Weighted clusters for the spin-1/2 Heisenberg model on a six-coordinated tetragonal net, J = (0.2, 1)

Spins 1/2 sit on an infinite six-coordinated tetragonal net. Its 3D cell has two sites (A1, A2), and A1(0,0,1) is A1 shifted by (0,0,1) cells. Each cell's six bonds form two symmetry classes:
class 1, J₁ = 0.2: A1–A1(0,0,1), A2–A2(0,0,1) (making chains)
class 2, J₂ = 1: A1–A2, A1–A2(−1,0,−1), A1–A2(0,1,−1), A1–A2(−1,1,1) (making separate nets)
H = Σ J Sᵢ·Sⱼ counts each bond once, with ħ = 1. Bound the ground-state energy per site, e.

Bounds are rounded outwards (lower ones down, upper ones up), and a tiny safety margin can shift even round values. Unless stated otherwise, gaps and percentages come from the printed numbers.

Let c₁, c₂ be the means of ⟨S·S⟩ over each class. Then e = 0.2 c₁ + 2c₂. Adding angular momenta shows 4c₂ ≥ −3/2 on a four-arm star (A1, A2, A2(−1,0,−1), A2(0,1,−1), A2(−1,1,1)) and 2c₁ + 4c₂ ≥ −2 on a six-arm star (A1, A2, A1(0,0,1), A1(0,0,−1), A2(−1,0,−1), A2(0,1,−1), A2(−1,1,1)). Multiplying by 0.4 and 0.1 and summing gives e ≥ −0.8000.

Any state bounds e from above. These repeat a unit along the given cell vectors, perhaps with commuting or disjoint gates on top, so that interval arithmetic can evaluate them on the infinite lattice.
optimized unit | repeated by | e ≤
six unentangled spins | (1,0,1) (1,0,−2) (0,1,2) | −0.525 + 10⁻⁶
six spins with 18 commuting gates exp(−iθSᶻSᶻ), one a bond, in local axes | (1,0,1) (1,0,−2) (0,1,2) | −0.6593
one 16-site and one 8-site cluster | (2,0,−1) (0,2,1) (0,0,3) | −0.6003
one 16-site and one 8-site cluster joined by six 4-site gates | (1,1,0) (1,−1,2) (1,−1,−4) | −0.6516

For Anderson's cluster bound, spread one cell's total couplings, 0.4 for c₁ and 4 for c₂, over the matching terms in a cluster, to make an operator W. Averaged over its symmetry copies, ⟨W⟩ = 2e in the ground state, so e ≥ λ/2 for its lowest eigenvalue λ. The weights can be tuned, and other terms added with weights that cancel over equivalent places, since neither changes that average. These are six of 47 clusters tried with tuned weights, each the best trade-off of bound and simplicity in its size range, except V, picked as a weaker contrast:
I, A1 with four of its six neighbours: A1, A1(0,0,−1), A1(0,0,1), A2(−1,0,−1), A2(0,1,−1)
II, A1 with its six neighbours: A1, A1(0,0,1), A1(0,0,−1), A2, A2(−1,0,−1), A2(0,1,−1), A2(−1,1,1)
III, A1 with its six neighbours and four further sites: A1, A1(0,0,−1), A1(0,0,1), A2(−1,0,−1), A2(0,1,−1), A2, A2(−1,1,1), A2(0,0,−1), A2(−1,1,0), A2(−1,0,−2), A2(0,1,−2)
IV, a class-1 bond with its ten neighbours: A1, A1(0,0,1), A1(0,0,−1), A1(0,0,2), A2, A2(−1,0,0), A2(0,1,0), A2(−1,1,1), A2(0,0,1), A2(−1,0,−1), A2(0,1,−1), A2(−1,1,2)
V, A1 with its six neighbours and six further sites: A1, A1(0,0,1), A1(0,0,−1), A1(0,0,2), A1(0,0,−2), A2, A2(−1,0,−1), A2(0,1,−1), A2(−1,1,1), A1(1,1,0), A1(−1,−1,0), A1(1,−1,−1), A1(−1,1,1)
VI, A1 with its six neighbours and eight further sites: A1, A1(0,0,1), A1(0,0,−1), A2, A2(−1,0,−1), A2(0,1,−1), A2(−1,1,1), A2(−1,0,0), A2(0,1,0), A2(0,0,−1), A2(−1,1,0), A2(0,0,1), A2(−1,0,−2), A2(0,1,−2), A2(−1,1,2)

The table has certified lower bounds on e, with the number of free weights in brackets. The gap is from a row's best bound to the best trial state's energy, relative to that energy's magnitude, 0.6593.
cluster | sites | bonds by class | equal weights | tuned weights | added pair terms | added four-site terms | gap | seconds
I | 5 | 2+2 | −1.0205 | −1.0205 (1) | none free | none free | 55% | <0.1
II | 7 | 2+4 | −0.7845 | none free | none free | none free | 19% | <0.1
III | 11 | 6+8 | −0.8074 | −0.7752 (6) | −0.7718 (15) | −0.7717 (126) | 17% | 17
IV | 12 | 7+8 | −0.8025 | −0.7746 (3) | −0.7718 (6) | −0.7717 (24) | 17% | 1
V | 13 | 4+8 | −1.0090 | −0.7819 (2) | −0.7710 (6) | none free | 17% | 1
VI | 15 | 10+12 | −0.8019 | −0.7693 (4) | −0.7611 (12) | not run | 15% | 10
On VI, tuned weights close 23% of the gap from −0.8019 and added pair terms 5.8%.

Number the sites of III from 1 to 11. Each row's terms share its weight evenly.
for | terms | equal weight | mean in a ground state of that W | tuned weight
c₁ | 1–2 | 1/15 | −0.164 | 0.46
c₁ | 1–3 | 1/15 | −0.135 | 0.16
c₁ | 4–10, 5–11 | 2/15 | −0.392 | −0.11
c₁ | 6–8, 7–9 | 2/15 | −0.392 | −0.11
c₂ | 1–4, 1–5 | 1 | −0.372 | 1.39
c₂ | 1–6, 1–7 | 1 | −0.372 | 1.39
c₂ | 2–8, 2–9 | 1 | −0.373 | 0.61
c₂ | 2–10, 2–11 | 1 | −0.373 | 0.61
Equal weights let c₁ be −0.392 on 4–10 but −0.135 on the equivalent 1–3. Tuning gives these two terms the weights −0.055 and 0.16, and both means become −0.204 in a mixture of the tuned W's lowest states. For total Sᶻ = 1/2, 3/2, 5/2, 7/2, 9/2, W's lowest levels are −1.5504, −1.5501, −1.5491, −1.5467, −0.9312, and no other sector goes below the least of them. With these rounded weights, interval Cholesky factorization proves W ≥ −1.5505, so e ≥ −0.7753. The table's −0.7752 comes from a separate certificate, with the weights tuned to seven decimals.

That optimum still tells apart operators that the lattice makes equivalent. Added terms equalize the sets (a) and (b) in turn, each the best of up to four tried, using four of the nine further free weights.
set | added terms | mean just before its turn | weight
(a) | S·S on 1–10, 1–11 | 0.185 | −0.23
(a) | S·S on 2–6, 2–7 | 0.189 | 0.11
(a) | S·S on 3–4, 3–5 | 0.235 | 0.12
(b) | S·S on 1–8, 1–9 | 0.195 | −0.23
(b) | S·S on 2–4, 2–5 | 0.199 | 0.11
(b) | S·S on 3–6, 3–7 | 0.217 | 0.12
The eight earlier weights are now 0.37, 0.37, −0.17, −0.17, 1.99, 1.99, 0.01, 0.01. With this rounding, W ≥ −1.5436, so e ≥ −0.7718, a gain of 0.0035. With unrounded weights, the two steps bring 79% and 21% of the gain.

The best lower bound is the table's entry for VI with added pair terms, whose certificate isn't printed. So −0.7611 ≤ e ≤ −0.6593, which is 0.1343 to 0.2361 below the unentangled state's −0.525. Diagonalizing 20 sites with periods (1,0,2) (1,0,−3) (0,2,1) gives an uncertified −0.6665.
uncertified mean | optimum of cluster VI | best trial state | difference × coefficient in e
c₁ | −0.1045 | −0.1053 | −0.0002
c₂ | −0.3701 | −0.3191 | 0.1020
The last column adds up to 0.1018, which is cluster VI's gap.

Retuning cluster IV, without added terms, at other values of J₁ gives these bounds, beside its uncertified means:
J₁ | e ≥ | c₁ | c₂
−0.4 | −0.7967 | 0.18 | −0.36
−0.2 | −0.7653 | 0.13 | −0.37
0 | −0.7501 | 0.00 | −0.38
0.4 | −0.8211 | −0.26 | −0.36
0.6 | −0.8757 | −0.29 | −0.35
1 | −1.0001 | −0.33 | −0.33
Used as a trial state at another J₁, the original ground state has energy e + (c₁)(J₁ − 0.2), which can't be below that row's bound. Since e ≤ −0.6593, J₁ = 1 gives c₁ ≥ (−1.0001 + 0.6593)/0.8 ≥ −0.426 and J₁ = −0.4 gives c₁ ≤ (−0.7967 + 0.6593)/(−0.6) ≤ 0.229.